Raising a 2-RDM bound without knowing the answer: 7 electrons in 6 orbitals of the radical O[C](O)O

The radical CH₃O₃ (SMILES O[C](O)O, with its heavy atoms numbered from the left). Bond lengths in Å: O1–C, C–O3 1.38. We keep 7 electrons in 6 localized ROHF/6-31G orbitals of the doublet, and freeze the other 26. Filled in the mean field: 1 = σ(O1–C), 2 = σ(C–O3), 3 = sp(O3). Half filled: 4 = sp(C). Empty: 5 = σ*(O1–C), 6 = σ*(C–O3).

H = Σ h_pq E_pq + ½ Σ (pq|rs)(E_pq E_rs − δ_qr E_ps), where E_pq = a_p†a_q + b_p†b_q, and a and b annihilate up and down electrons. Our bounds are for this finite model, defined by these rounded integrals, with h_pq = h_qp, (pq|rs) = (qp|rs) = (rs|pq) and all others zero. Repulsion integrals under 15 were replaced by their mean field. All energies are in millihartree.
h11 = −3580, h22 = −4179, h33 = −3641, h44 = −2774, h55 = −2546, h66 = −2967, h12 = −106, h13 = −20, h14 = −6, h15 = 233, h16 = −126, h23 = −283, h24 = 80, h25 = 58, h26 = 133, h34 = 15, h35 = −46, h36 = 161, h45 = −33, h46 = −114, h56 = 122
(11|11) = 814, (11|22) = 377, (11|33) = 268, (11|44) = 455, (11|55) = 696, (11|66) = 429, (22|22) = 814, (22|33) = 585, (22|44) = 455, (22|55) = 431, (22|66) = 697, (33|33) = 885, (33|44) = 314, (33|55) = 293, (33|66) = 523, (44|44) = 591, (44|55) = 486, (44|66) = 486, (55|55) = 669, (55|66) = 481, (66|66) = 669
(14|14) = 27, (15|15) = 174, (16|16) = 18, (23|23) = 36, (24|24) = 27, (25|25) = 18, (26|26) = 174, (36|36) = 36, (45|45) = 38, (46|46) = 38, (56|56) = 32
(11|14) = −33, (11|15) = 73, (11|25) = −37, (11|26) = 80, (11|36) = −25, (11|45) = −56, (11|46) = −31, (11|56) = −18, (22|15) = −81, (22|16) = 35, (22|23) = 33, (22|24) = −33, (22|26) = −73, (22|36) = −52, (22|45) = 33, (22|46) = 56, (22|56) = −19, (33|15) = −33, (33|16) = 28, (33|23) = 32, (33|24) = −43, (33|26) = −162, (33|35) = 46, (33|45) = 20, (33|46) = 52, (33|56) = −25, (44|14) = 39, (44|15) = −78, (44|24) = 39, (44|26) = 78, (44|34) = −15, (44|36) = −32, (44|56) = 23, (55|14) = −21, (55|25) = −24, (55|26) = 92, (55|36) = −31, (55|45) = −25, (55|46) = −24, (66|15) = −93, (66|16) = 21, (66|24) = −21, (66|36) = −43, (66|45) = 26, (66|46) = 25
(12|15) = −15, (14|15) = −37, (15|26) = −32, (15|45) = −28, (16|56) = −19, (23|26) = −24, (23|36) = −26, (24|26) = 37, (25|56) = 19, (26|35) = −18, (26|46) = −28

We want a good lower bound on the energy E of the lowest doublet, and will compare with a trial state only at the end. The variational 2-RDM (two-electron reduced density matrix) lower bound, or bootstrap, is a semidefinite program. Its unknowns are the one- and two-body moments (expectation values), and it minimizes ⟨H⟩ under conditions that the true state meets. The moments that it finds, the minimizer, need not be those of any state. They can be taken real, and averaged over spin rotations. For an open shell, averaging over rotations makes the program smaller but the bound weaker. We start with the sum rules ⟨N⟩ = 7, ⟨E_pq N⟩ = 7⟨E_pq⟩ and ⟨S²⟩ = ¾, and with ⟨O†O⟩ ≥ 0 for every O that removes two electrons (the P condition), adds two (Q) or moves one (G). At each step we try further conditions, going on to larger ones, up to a limit, if none gains much. We shortlist them by their results, and from that list keep the cheapest that gains at least two thirds as much as the best.

For orbital 1, say, α1 = a1†a1, β1 = b1†b1, α1′ = 1 − α1, n1 = E11, m1 = 2 − n1, S1 is its spin, and s1 projects on single occupation. Numbers are computed in floating point unless they are called proved. Proved bounds are rounded outwards. Unproved energies and gains can be off by 1 in their last digit, as we round them so that they add up. Working uses the printed numbers, an expectation value given without working uses the unrounded moments, and a 0 may be a small number rounded.

Step 1. P, Q and G give −15853.846. We show a few of the moments, rounded, in units of 10⁻⁴.
moment | meaning | minimizer
n6 | electrons in σ*(C–O3) | 179
m2 | holes in σ(C–O3) | 164
n5 | electrons in σ*(O1–C) | 154
m2n6 | holes in σ(C–O3) times electrons in σ*(C–O3) | 315
m1n5 | holes in σ(O1–C) times electrons in σ*(O1–C) | 289
n5n6 | electrons in σ*(O1–C) times electrons in σ*(C–O3) | 94
S4·S6 | spin correlation of sp(C) and σ*(C–O3) | 26
S2·S4 | spin correlation of σ(C–O3) and sp(C) | −23
S4·S5 | spin correlation of sp(C) and σ*(O1–C) | 23
E62² | a pair from σ(C–O3) to σ*(C–O3) | −1598
E51² | a pair from σ(O1–C) to σ*(O1–C) | −1562
E51E62 | electrons from σ(O1–C) to σ*(O1–C) and from σ(C–O3) to σ*(C–O3) | 504

Erdahl's T1 condition is ⟨O†O + OO†⟩ ≥ 0 for any sum O of products of three annihilators. The three-body terms cancel. T2 is like T1, but for products of a creator followed by two annihilators. The negative eigenvalues of the whole T1 matrix, over spin orbitals, add up to −540 in those units, with most weight on products of the orbitals 145 (18%), 246 (18%), 125 (8%) and 146 (7%). Those of T2 add up to −2211, led by 2†24 (5%), 1†14 (5%), 4†15 (4%) and 4†26 (4%).

To find the numbered tests, we scan thousands of simple inequalities at the minimizer, and pick a few that it breaks, favouring short ones with a large estimated gain.

(1) The spin of sp(C) can couple to σ*(C–O3) only while that holds one electron, and S4·S6 is −¾ in a singlet and ¼ in a triplet. So S4·S6 ≤ ¼ s6.
⟨¼ s6 − S4·S6⟩ = ¼(12) − 26 = −23, which is impossible.

(2) Let T = S1 + S2 + S4, the spin of σ(O1–C), σ(C–O3) and sp(C), and X = s4 − s1 − s2. If just 4 is singly occupied, X = 1 and a spin is left over, so T² ≥ ¾. Otherwise X ≤ 0. So T² ≥ ¾X.
⟨T² − ¾X⟩ = ⟨(3/2) s1 + (3/2) s2 + 2 S1·S2 + 2 S1·S4 + 2 S2·S4⟩ = (3/2)(5) + (3/2)(10) + 2(−1) + 2(−12) + 2(−23) = −49.5, which is impossible.

Braces limit O to some orbitals. Three sets in braces give the orbitals for each of O's three factors. Doublet or quartet limits O to that spin. We can ask that a few orbitals have a positive reduced density matrix, with only the electron numbers and spins that the other orbitals can complete. Its higher moments are new unknowns, shared with any other condition on those orbitals.
A condition's cost is its number of Lagrange multipliers: one for an equation or inequality, and r(r + 1)/2 for each spin block with r rows, which makes 2034 for P, Q and G. Its least eigenvalue is that of its matrix at the current minimizer, in the moments' units, with a row for each distinct product of operators. Its gain is the rise in the bound when we add it and solve again. A density matrix has a row for each allowed state. Higher moments are chosen to make the least eigenvalue as large as possible, even where kept conditions share them.
To search for good orbitals for a type of condition, we estimate the gains of many choices, solve with up to three of the most promising, and list the best. Other candidates may just take the orbitals of a numbered test. In all we solve with 13 conditions, and list 8.
condition | cost | least eigenvalue | gain
(1) alone | 1 | – | 0.103
density matrix of {4,6} | 15 | −13 | 0.118
T2 on {4,6} | 39 | −32 | 0.111
(2) for every choice of orbitals | 60 | – | 0.083
density matrix of {2,4,6} | 104 | −3.9 | 0.479
density matrix of {1,2,4} | 104 | −3.1 | 0.277
T2 on {2,6}†{2,4}{2,4,6} | 157 | −41 | 0.316
quartet T1 | 210 | −9.9 | 0.199
We keep the density matrix of {2,4,6}, and the bound rises to −15853.367.

Step 2. From here on we mostly pick moments that have changed a lot, or that a test below depends on.
moment | meaning | last minimizer | minimizer
n5 | electrons in σ*(O1–C) | 154 | 151
m1m2 | holes in σ(O1–C) times holes in σ(C–O3) | 68 | 79
S2·S4 | spin correlation of σ(C–O3) and sp(C) | −23 | −1
S4·S6 | spin correlation of sp(C) and σ*(C–O3) | 26 | 0
E32 | an electron from σ(C–O3) to sp(O3) | 30 | 32

The negative eigenvalues of T1 add up to −446, led by 145 (16%), 246 (9%), 156 (9%) and 256 (7%). Those of T2 add up to −1913, led by 2†15 (5%), 4†15 (4%), 1†14 (4%) and 5†45 (4%).

(3) This tests the amplitude for moving a pair from σ(O1–C) to σ(C–O3) with the T2 operators u = b2†a1a5 and v = b1†a2a5, writing (u,v) for ⟨u†v + vu†⟩.
(u,u) = ⟨α1β2′α5 + α1′β2α5′⟩ = ⟨α1′ − α1′β2′ − α1′α5 + β2′α5⟩ = 74 − 20 − 73 + 19 = 0
(v,v) = ⟨β1′α2α5 + β1α2′α5′⟩ = ⟨α2′ − β1′α2′ + β1′α5 − α2′α5⟩ = 80 − 20 + 71 − 20 = 111
(u,v) = ⟨−a2†b2†b1a1⟩ = −29
For O = 5u + v, (O,O) = 25(0) + 111 + 10(−29) = −179, which is impossible.

(4) X = β4 + α5 − β5 takes integer values, so X(X − 1) ≥ 0.
⟨½X(X − 1)⟩ = ⟨β5 + β4α5 − β4β5 − α5β5⟩ = 76 + 28 − 40 − 71 = −7, which is impossible.

We solve with 18 conditions, and list 9.
condition | cost | least eigenvalue | gain
density matrix of {4,5} | 15 | −8.7 | 0.080
quartet T2 on {1,4,5} | 45 | −6.6 | 0.180
quartet T1 on {1,2,4,5,6} | 55 | −5.2 | 0.074
density matrix of {1,4,5} | 104 | −2.9 | 0.422
density matrix of {1,2,5} | 104 | −0.78 | 0.217
(3) for every choice of orbitals | 120 | – | 0.119
T2 on {1,5}†{1,4}{4,5} | 126 | −28 | 0.280
T2 on {2,6}†{2,4}{2,4,6} | 157 | 0.18 | 0.000
T1 on {1,5}{1,2,5}{2,4,5,6} | 328 | −26 | 0.655
The last addition has cut the gain of T2 on {2,6}†{2,4}{2,4,6} from 0.316 to 0.000. We keep T1 on {1,5}{1,2,5}{2,4,5,6}, and the bound rises to −15852.712.

Step 3. The unit is now 10⁻⁵.
moment | meaning | last minimizer | minimizer
m1 | holes in σ(O1–C) | 1485 | 1418
m2n5 | holes in σ(C–O3) times electrons in σ*(O1–C) | 785 | 489
S1·S4 | spin correlation of σ(O1–C) and sp(C) | −89 | −19
S4·S5 | spin correlation of sp(C) and σ*(O1–C) | 170 | 2
E62E53 | electrons from σ(C–O3) to σ*(C–O3) and from sp(O3) to σ*(O1–C) | 3183 | 3701

The negative eigenvalues of T1 add up to −2005, led by 145 (18%), 246 (16%), 156 (8%) and 125 (6%). Those of T2 add up to −8869, led by 6†46 (5%), 5†45 (5%), 2†15 (5%) and 5†26 (5%).

(5) This tests the amplitude for moving an electron from sp(C) to σ*(O1–C) with the T2 operators u = b2†a1a5, v = b2†a1a4 and w = b1†a2a5.
(u,u) = ⟨α1β2′α5 + α1′β2α5′⟩ = ⟨α1′ − α1′β2′ − α1′α5 + β2′α5⟩ = 709 − 110 − 686 + 123 = 36
(v,v) = ⟨α1β2′α4 + α1′β2α4′⟩ = ⟨α1′ − α1′β2′ − α1′α4 + β2′α4⟩ = 709 − 110 − 345 + 412 = 666
(w,w) = ⟨β1′α2α5 + β1α2′α5′⟩ = ⟨α2′ − β1′α2′ + β1′α5 − α2′α5⟩ = 785 − 110 + 661 − 122 = 1214
(u,v) = ⟨−a5†a4α1′ + a5†a4β2′⟩ = −(−78) + 112 = 190
(u,w) = ⟨−a2†b2†b1a1⟩ = −181
(v,w) = 0
For O = 9u − 2v + w, (O,O) = 81(36) + 4(666) + 1214 − 36(190) + 18(−181) − 4(0) = −3304, which is impossible.

We solve with 14 conditions, and list 7.
condition | cost | least eigenvalue | gain
T1 on {1,4}{4,5}{4,5,6} | 101 | −148 | 0.132
density matrix of {1,4,5} | 104 | −13 | 0.158
T2 on {1,2}†{1,2}{4,5} | 172 | −53 | 0.038
quartet T2 on {1,2,4,5} | 300 | −56 | 0.153
T2 on {1,4,5} | 423 | −146 | 0.135
T2 on {1,2,3,5,6}†{1,4}{4,5} | 750 | −183 | 0.163
density matrix of {1,2,4,5} | 846 | −4.0 | 0.455
We keep the density matrix of {1,2,4,5}, and the bound rises to −15852.257.

Step 4. The unit is now 10⁻⁴.
moment | meaning | last minimizer | minimizer
m1m2 | holes in σ(O1–C) times holes in σ(C–O3) | 43 | 15
m1n6 | holes in σ(O1–C) times electrons in σ*(C–O3) | 65 | 24
n5n6 | electrons in σ*(O1–C) times electrons in σ*(C–O3) | 67 | 29
E43 | an electron from sp(O3) to sp(C) | −8 | −5
E65² | a pair from σ*(O1–C) to σ*(C–O3) | 33 | 25

The negative eigenvalues of T1 add up to −93, led by 246 (10%), 256 (9%), 145 (9%) and 156 (8%). Those of T2 add up to −384, led by 6†15 (5%), 6†56 (5%), 6†16 (4%) and 6†46 (4%).

We solve with 12 conditions, and list 6.
condition | cost | least eigenvalue | gain
density matrix of {2,3,5} | 104 | −0.11 | 0.028
quartet T1 | 210 | −1.5 | 0.014
T2 on {2,3,6}†{4,6}{1,2,3} | 837 | −0.99 | 0.018
T1 on {1,4,6}{4,5,6}{1,2,3,6} | 1126 | −7.9 | 0.070
T2 on {1,4,5,6}†{1,4,5}{1,5,6} | 1896 | −7.9 | 0.027
all of T1 | 2695 | −8.4 | 0.303
We keep all of T1, and the bound rises to −15851.954.

Step 5.
moment | meaning | last minimizer | minimizer
m1n6 | holes in σ(O1–C) times electrons in σ*(C–O3) | 24 | 17
m3n5 | holes in sp(O3) times electrons in σ*(O1–C) | 14 | 6
n5n6 | electrons in σ*(O1–C) times electrons in σ*(C–O3) | 29 | 18
E62² | a pair from σ(C–O3) to σ*(C–O3) | −1575 | −1578
E65² | a pair from σ*(O1–C) to σ*(C–O3) | 25 | 17

The whole T1 matrix has hardly any negative part. The negative eigenvalues of T2 add up to −59, led by 2†26 (9%), 6†26 (7%), 5†15 (6%) and 1†15 (5%).

T2′ extends T2 by letting each of its two squares add its own single annihilators, on any of the same orbitals, to O.
We solve with 8 conditions, and list 5.
condition | cost | least eigenvalue | gain
quartet T1 | 210 | 0 | 0.000
T2 on {1,2,6}†{2,3,4}{2,3,6} | 1074 | −0.25 | 0.007
T1 on {1,4,6}{4,5,6}{1,2,3,6} | 1126 | 0.09 | 0.000
T2′ on {2,3,5,6}†{1,4,6}{1,2,3,4,5,6} | 8436 | −1.0 | 0.035
all of T2 | 27531 | −2.2 | 0.177
We keep all of T2, and the bound rises to −15851.777.

We stop here, as the conditions' gains have become small next to their total so far.

How much is still missing? The bound has risen by 2.069, while the sum of T2's negative eigenvalues, in units of 10⁻⁴, has gone from −2211 to 0. But that sum can't see what T2 itself misses, so a small one doesn't mean a small gap. To know, we need an upper bound.
A configuration lists the number of electrons in each orbital. The upper bound comes from a trial state, here the lowest doublet eigenvector, at −15851.688. Its main configurations, with their weights rounded down, are 222100 98.4%, 202102 0.62%, 022120 0.59%, 112111 0.04%, 202201 0.04%, 022210 0.04%. So the gap was 2.158 and is now 0.089, with 96% of it closed.

These five additions cost 31504. Leaving out each addition in turn would lose 0.000, 0.000, 0.008, 0.002 and 0.177. So T1 on {1,5}{1,2,5}{2,4,5,6}, for one, could now be dropped. For comparison, P, Q and G would leave 0.477 with all of T1 at a cost of 2695, or 0.029 with all of T2′ at a cost of 30201.

For the member of the multiplet with Sz = S, which S₊ annihilates, instead of the average over rotations, P, Q and G alone would cost 5772 and leave an energy gap of 0.656.

For the conditions that we kept, the Lagrange multipliers write H as a constant plus terms with nonnegative expectation values (a sum-of-squares certificate, too long to print). Rounding them and the trial state, checking in exact arithmetic and rounding the result outwards proves −15851.778 ≤ E ≤ −15851.688.
Evaluating the certificate in the trial state shows where the remaining gap is, rounded so as to add up: 0.001 in P, 0.005 in Q, 0.016 in G, 0.007 in the density matrix of {1,2,4,5}, 0.005 in all of T1 and 0.055 in all of T2. The other conditions have under 0.001 each.